The π–π dispersion coefficient between [4]radialene and furazan

[4]Radialene, C₈H₈, is the planar ring C(CH₂)–C(CH₂)–C(CH₂)–C(CH₂), numbered 1 to 4 in that order, with C5 on C1, C6 on C2, C7 on C3 and C8 on C4. The ring atoms lie on a circle in the yz plane, with z pointing from its centre to C1 and numbers increasing from +z towards +y, and outside bonds are radial (120° angles within substituents). Its bonds, and their symmetric copies, are C1–C2 = 1.50, C1–C5 = 1.34 and C–H = 1.09 Å. It is described by 8 π electrons (48 more are frozen) in 8 orbitals: π₁² π₂² π₃² π₄² of Hartree–Fock (RHF) in cc-pVDZ, and the 4 virtual π combinations closest to the STO-3G space.

Furazan, C₂H₂N₂O, is the planar ring O–N–CH–CH–N, numbered 1 to 5 in that order. The ring atoms lie on a circle in the yz plane, with z pointing from its centre to O1 and numbers increasing from +z towards +y, and outside bonds are radial. Its bonds, and their symmetric copies, are O1–N2 = 1.36, N2–C3 = 1.30, C3–C4 = 1.44 and C–H = 1.09 Å. It is described by 6 π electrons (30 more are frozen) in 5 orbitals: π₁² π₂² π₃² of Hartree–Fock (RHF) in cc-pVDZ, and the 2 virtual π combinations closest to the STO-3G space.

Each is in the lowest totally symmetric singlet state of its Coulomb Hamiltonian, whose rounded integrals define a finite-basis problem. Let s and ω be the squared transition dipoles along an axis i and the excitation energies of [4]radialene, s′ and ω′ those of furazan along j, and X_ij = Σss′/(ω + ω′). Bound the dispersion energy −C₆/R⁶ in atomic units from moments of the two spectra. Bounds are rounded outwards. Widths are taken from the printed bounds; other table entries, intermediate steps and diagnostics use unrounded values.

As exceptions, the intervals for C₆, the geometric mean and Tang's rule come from other printed intervals. So does any percentage after “at least”, which is rounded down.

In each energy, 1/(ω + ω′) has derivatives of alternating sign. So Gauss's rule from k Lanczos steps (a₁ is the mean ω, b₁ its spread) bounds X from below, and Radau's, with one more line at the gap Δ, from above. The ground states and gaps come from untimed diagonalizations, and are then verified. Each row gives a spectrum's main excitation, its moments, and both rules as strengths at energies (π orbitals give no dipole along x):
spectrum | largest part | Δ | Σs | a₁ | b₁ | Radau, k = 1 | a₂ | Gauss, k = 2
[4]radialene, y/z | 48% π₃ → π₅ | 0.306 | 5.663 | 0.4142 | 0.0552 | 1.171 at 0.3060, 4.492 at 0.4424 | 0.8018 | 5.555 at 0.4064, 0.108 at 0.8095
furazan, z | 58% π₂ → π₄ | 0.313 | 3.271 | 0.4972 | 0.0896 | 0.626 at 0.3130, 2.645 at 0.5408 | 0.6608 | 2.738 at 0.4577, 0.533 at 0.7003
furazan, y | 61% π₃ → π₄ | 0.426 | 1.850 | 0.4801 | 0.0726 | 1.189 at 0.4260, 0.661 at 0.5775 | 0.9049 | 1.800 at 0.4681, 0.050 at 0.9170

The gaps alone give X_zz ≤ 5.663×3.271/(0.306 + 0.313) ≈ 30.0, and the means give X_zz ≥ 5.663×3.271/(0.4142 + 0.4972) ≈ 20.3. The two-line Radau spectra give X_zz ≤ 1.171×0.626/0.6190 + 1.171×2.645/0.8468 + 4.492×0.626/0.7554 + 4.492×2.645/0.9832 ≈ 20.7, and the Gauss ones X_zz ≥ 5.555×2.738/0.8641 + 5.555×0.533/1.1067 + 0.108×2.738/1.2672 + 0.108×0.533/1.5098 ≈ 20.5. Averaged over orientations, C₆ = ⅔(2X_zz + 2X_zy).
k | Lanczos ms | X_zz | X_zy | C₆ | width/middle
1 | 0.9 | [20.32, 20.66] | [11.71, 11.84] | [42.70, 43.34] | 1.5%
2 | 2 | [20.548, 20.571] | [11.7973, 11.8059] | [43.127, 43.170] | 0.10%
3 | 2 | [20.5657, 20.5676] | [11.8037, 11.8046] | [43.1592, 43.1630] | 0.0088%

From k = 2, taking only [4]radialene to k = 3 closes 23% of the unrounded width, and taking only furazan there closes 68%.

At a fixed orientation, the pair of axes along the separation (listed first) counts four times and each transverse pair once. For example:
axes of [4]radialene | parallel axes of furazan | C₆ | k = 3
x, y, z | x, y, z | X_zy + X_zz | [32.3694, 32.3722]
x, y, z | z, x, y | X_zy | [11.8037, 11.8046]
x, y, z | y, x, z | X_zz | [20.5657, 20.5676]
z, x, y | z, x, y | X_zy + 4X_zz | [94.0665, 94.0750]
z, x, y | y, x, z | 4X_zy + X_zz | [67.7805, 67.7860]

With up to 14 steps, the like pairs' coefficients are C in [103.92, 103.93] ([4]radialene) and C′ in [18.034, 18.035] (furazan). Their geometric mean, [43.290, 43.295], is an upper bound by Cauchy–Schwarz, and is at least 0.29% too high. With the mean polarizabilities α in [18.440, 18.441] and α′ in [7.1305, 7.1306], Tang's rule 2CC′/(Cα′/α + C′α/α′) gives [43.170, 43.175], at least 0.016% too high.